Barta's bound for the Heisenberg model on an 11-site fragment of the body-centred cubic lattice

For 11 spins 1/2, H = Σ Sᵢ·Sⱼ over 16 bonds: 1–3, 1–4, 2–4, 3–5, 3–6, 4–5, 4–6, 5–7, 5–8, 5–9, 6–8, 6–9, 6–10, 8–11, 9–11, 10–11. Bound the lowest energy E with total Sᶻ = 1/2, and the step from E to the lowest energy with Sᶻ = 3/2.

Bounds are rounded outwards (lower ones down, upper ones up) unless marked “about”. Errors and the step's range come from the printed bounds.

Rotating the sublattice {1,2,5,6,11} by π about z (Marshall) makes every exchange element −1/2, so E ≥ min Hψ/ψ for any ψ > 0 on the 462 configurations with 5 spins down. By Lieb–Mattis the ground state has spin (6 − 5)/2 = 1/2, so E is its energy. If a counts antiparallel bonds, ψ = 1 has Hψ/ψ = 4 − a. As a is at most 16 and averages 16×2×5×6/(11×10) = 96/11, −12 ≤ E ≤ −4.727.

Take ψ = tᵃ with t = 1.27. Exchanging an antiparallel bond's spins adds −½t^(the change in a) to the diagonal energy. The worst configuration at each a:
a | configurations | down spins of the worst | Hψ/ψ
16 | 1 | {1,2,5,6,11} | −4 − ½(3t⁻³ + 4t⁻⁴ + t⁻⁵ + 6t⁻⁶ + 2t⁻⁷) ≥ −6.556
15 | 1 | {3,4,8,9,10} | −3.5 − ½(3t⁻³ + 6t⁻⁴ + 2t⁻⁵ + 3t⁻⁶ + t⁻⁷) ≥ −6.140
14 | 2 | {3,4,7,8,9} | −3 − ½(2t⁻² + 2t⁻³ + 5t⁻⁴ + t⁻⁵ + 3t⁻⁶ + t⁻⁷) ≥ −5.672
13 | 8 | {2,3,5,6,11} | −2.5 − ½(t³ + t⁻¹ + t⁻² + 4t⁻³ + 6t⁻⁴) ≥ −6.358
12 | 19 | {3,4,6,7,11} | −2 − ½(4 + 4t⁻¹ + 3t⁻² + t⁻³) ≥ −6.749
11 | 29 | {3,4,5,8,10} | −1.5 − ½(t⁴ + t² + 1 + 3t⁻¹ + 3t⁻² + 2t⁻³) ≥ −6.707
10 | 68 | {1,4,5,10,11} | −1 − ½(2t³ + 2t + 2 + 4t⁻²) ≥ −6.559
9 | 110 | {1,4,5,8,11} | −0.5 − ½(t⁴ + t³ + 3t + 4) ≥ −6.730
8 | 123 | {3,4,5,6,8} | −½(t⁴ + t³ + 3t² + 2t + 1) ≥ −6.515
7 | 70 | {3,5,6,8,9} | 0.5 − ½(4t³ + 3t²) ≥ −6.017
6 | 24 | {1,3,4,6,10} | 1 − ½(3t⁴ + 2t³ + t) ≥ −5.586
5 | 6 | {5,7,8,9,11} | 1.5 − ½(t⁵ + 3t⁴ + t³) ≥ −5.079
4 | 1 | {6,8,9,10,11} | 2 − ½(t⁵ + 3t⁴) ≥ −3.555
So E ≥ −6.749. Raising t worsens the row a = 9, and lowering it a = 12. Numerically, those values of a hold 13% and 13% of the true state's weight.

For comparison, H is the sum of the stars of 1, 2, 3 and 5 bonds around {1,2,5,6,11}, with the minima −(1 + 2)/4, −(2 + 2)/4, −(3 + 2)/4 and −(5 + 2)/4, so E ≥ −0.75 − 1 − 1.25 − 2×1.75 = −6.5.

The eigenvector certifies −5.90165 ≤ E ≤ −5.90164. Barta's and Rayleigh's bounds, each optimized, with parameters counted after symmetry and errors relative to that upper end:
  tᵃ (1 parameter): −6.744 (14%) and −5.654 (4.2%)
  a factor per bond and site (22 parameters, 0.1 s): −6.304 (6.8%) and −5.828 (1.2%)
  + pairs at distance 2 (40 parameters, 0.2 s): −6.122 (3.7%) and −5.872 (0.50%)
  + all pairs (45 parameters, 0.1 s): −6.100 (3.4%) and −5.875 (0.45%)
Rayleigh's best t is about 1.318, and at its unrounded value Barta's bound is about −7.1.

With 4 spins down, such functions give [−5.681, −5.485]. So by them alone the step lies between −5.681 + 5.875 = 0.194 and −5.485 + 6.1 = 0.615. That sector's eigenvector certifies [−5.50089, −5.50088], and the two eigenvectors narrow the difference to [0.40075, 0.40077].